Building a superpotential for a Cornell potential with a softened coupling for charmonium, one function at a time

In the continuum in three dimensions, H = −0.625∇² + V(r), in GeV and GeV⁻¹, for two quarks of mass 1.6, with V(r) = −0.6(1 − e^(−r))/r + 0.16r. Bound the lowest level E with ℓ = 0 and with ℓ = 1 by factorizing H. Errors are relative to the kinetic energy.

Bounds are rounded outwards (lower ones down, upper ones up). Errors come from the printed numbers, unless stated otherwise.

For ℓ = 0 and any φ(r), let A = d/dr − 1/r + φ. On reduced radial functions H = 0.625A†A + L, where L = V + 0.625(φ′ + 2φ/r − φ²), so E ≥ inf L (Barta), as A†A ≥ 0. If the solution of Au = 0 has a finite norm and energy, it gives the upper bound ⟨L⟩. Maximizing inf L is a convex problem. Of 32 candidate terms, each step adds the one that does best and can be rounded and proved in interval arithmetic, with near ties going to the shorter formula. A few of the others, picked by rank, are compared with it, using unrounded and uncertified optima. The tables give each step's bounds, L at a few radii, and the time to round and prove the lower bound. Errors are measured from the middle of the node count's interval.

1. Alone, √r leaves an error of 12%. Using r e^(−0.2r) instead would make it 1.3 times as large, and using √(0.5 + r) instead would make it 1.7 times as large. With φ = 0.45√r, L = −0.6/r + 0.703125/√r + 0.0334375r + 0.6e^(−r)/r ≥ 0.304, tightest at r ≈ 2.0. Here u = r exp(−0.3r^(3/2)).
2. Adding r/(1 + r²) removes 81% of the error. That gain would be 97% as large with r/√(25 + r²), under 1% with √(5 + r) and under 1% with 1/r. With φ = 0.483√r − 0.173r/(1 + r²), L = −0.6/r + 0.7546875/√r + 0.014194375r − 0.324375/(1 + r²) + 0.10444875r^(3/2)/(1 + r²) + 0.6e^(−r)/r + 0.197544375r²/(1 + r²)² ≥ 0.3276, tightest at r ≈ 1.2 and 3.5. Here u = r (1 + r²)^(0.0865) exp(−0.322r^(3/2)).
3. Adding r/(0.25 + r²) removes 58% of the error. That gain would be 36% as large with r e^(−2r), under 1% with 1/(1 + r) and under 1% with 1/r. With φ = 0.478√r − 0.1r/(1 + r²) − 0.0636r/(0.25 + r²), L = −0.6/r + 0.746875/√r + 0.0171975r − 0.11925/(0.25 + r²) + 0.038001r^(3/2)/(0.25 + r²) − 0.1875/(1 + r²) + 0.05975r^(3/2)/(1 + r²) + 0.6e^(−r)/r + 0.0769719r²/(0.25 + r²)² − 0.00795r²/((1 + r²)(0.25 + r²)) + 0.11875r²/(1 + r²)² ≥ 0.3309, tightest at r ≈ 0.78 and 2.4.
4. Adding r/√(25 + r²) removes 50% of the error. That gain would be 91% as large with r/(4 + r²). With φ = 0.37√r − 0.009r/(1 + r²) − 0.0665r/(0.25 + r²) + 0.3127r/√(25 + r²), φ′ = 0.185/√r + 0.009(1 + r)(r − 1)/(1 + r²)² + 0.266(1 + 2r)(2r − 1)/(1 + 4r²)² + 7.8175/(25 + r²)^(3/2) and L ≥ 0.3321, tightest at r ≈ 1.5 and 3.3.
5. Adding r e^(−0.25r²) removes 54% of the error. That gain would be 29% as large with r e^(−r). With φ = 0.07√r + 0.09r/(1 + r²) − 0.0092r/(0.25 + r²) + 1.2055r/√(25 + r²) + 0.0338r e^(−0.25r²), φ′ = 0.035/√r − 0.09(1 + r)(r − 1)/(1 + r²)² + 0.0368(1 + 2r)(2r − 1)/(1 + 4r²)² + 30.1375/(25 + r²)^(3/2) + 0.0169(2 − r²)e^(−0.25r²) and L ≥ 0.33274, tightest at r ≈ 1.1 and 2.6.

A validated node count gives 0.3332842 < E < 0.3332843, with a kinetic energy near 0.254.
step | lower | error | upper | error | L(0.3) | L(1.1) | L(2) | L(3.2) | L(5) | time
1 | 0.304 | 12% | 0.3349 | 0.64% | 0.775 | 0.343 | 0.305 | 0.320 | 0.362 | 10 ms
2 | 0.3276 | 2.2% | 0.33352 | 0.093% | 0.5969 | 0.3280 | 0.3285 | 0.3278 | 0.3290 | 30 ms
3 | 0.3309 | 0.94% | 0.333314 | 0.012% | 0.4220 | 0.3320 | 0.3312 | 0.3319 | 0.3385 | 70 ms
4 | 0.3321 | 0.47% | 0.333296 | 0.0046% | 0.3694 | 0.3327 | 0.3324 | 0.3322 | 0.3389 | 0.1 s
5 | 0.33274 | 0.21% | 0.333296 | 0.0046% | 0.33384 | 0.33280 | 0.33294 | 0.33277 | 0.34149 | 0.2 s

Refitting without one term multiplies the final unrounded error by 2.3 (√r), 1.8 (r/(1 + r²)), 1.1 (r/(0.25 + r²)), 2.7 (r/√(25 + r²)) and 2.2 (r e^(−0.25r²)). At step 5 the dual optimum (uncertified), the lowest-energy distribution that these terms can't rule out, puts probabilities 0.026, 0.350, 0.496 and 0.128 at r ≈ 0.366, 1.14, 2.64 and 3.41. Its ⟨r⟩ ≈ 2.15 and ⟨V⟩ ≈ 0.0799 compare with the true 2.16 and 0.0789.

For ℓ = 1, L = V + 0.625(φ′ + 4φ/r − φ²).

1. Alone, √r leaves an error of 6.3%. Using √(1 + r) instead would make it 1.9 times as large, and using r e^(−0.2r) instead would make it 1.9 times as large. With φ = 0.41√r, L = −0.6/r + 1.153125/√r + 0.0549375r + 0.6e^(−r)/r ≥ 0.64, tightest at r ≈ 3.1. Here u = r² exp(−41r^(3/2)/150).
2. Adding r/(100 + r²) removes 88% of the error. That gain would be 96% as large with r e^(−0.01r²). With φ = 0.23√r + 10.72r/(100 + r²), L = −0.6/r + 0.646875/√r + 0.1269375r + 33.5/(100 + r²) − 3.082r^(3/2)/(100 + r²) + 0.6e^(−r)/r − 85.224r²/(100 + r²)² ≥ 0.6586, tightest at r ≈ 2.0 and 4.3. Here u = r² (100 + r²)^(−5.36) exp(−23r^(3/2)/150).
3. Adding r e^(−r²) removes 36% of the error. That gain would be 72% as large with r/(1 + r²). With φ = 0.225√r + 10.96r/(100 + r²) − 0.04r e^(−r²), L = −0.6/r + 0.6328125/√r + 0.128359375r + 34.25/(100 + r²) − 3.0825r^(3/2)/(100 + r²) + 0.6e^(−r)/r − 88.776r²/(100 + r²)² − 0.125e^(−r²) + 0.01125r^(3/2) e^(−r²) + 0.05r²e^(−r²) + 0.548r²e^(−r²)/(100 + r²) − 0.001r²e^(−2r²) ≥ 0.6595, tightest at r ≈ 2.2 and 4.2.

A validated node count gives 0.6611226 < E < 0.6611227, with a kinetic energy near 0.335.
step | lower | error | upper | error | L(0.9) | L(2.1) | L(3.1) | L(4.4) | L(7) | time
1 | 0.64 | 6.3% | 0.66207 | 0.28% | 0.869 | 0.660 | 0.640 | 0.657 | 0.735 | 10 ms
2 | 0.6586 | 0.75% | 0.661178 | 0.017% | 0.6999 | 0.6588 | 0.6601 | 0.6588 | 0.7011 | 50 ms
3 | 0.6595 | 0.48% | 0.661175 | 0.016% | 0.6620 | 0.6596 | 0.6605 | 0.6597 | 0.7028 | 80 ms

At step 2 the dual optimum (uncertified), the lowest-energy distribution that these terms can't rule out, puts probabilities 0.441 and 0.559 at r ≈ 2.02 and 4.20. Its ⟨r⟩ ≈ 3.24 and ⟨V⟩ ≈ 0.326 compare with the true 3.24 and 0.326.

These factorizations alone put the excitation energy between 0.3262 and 0.3285.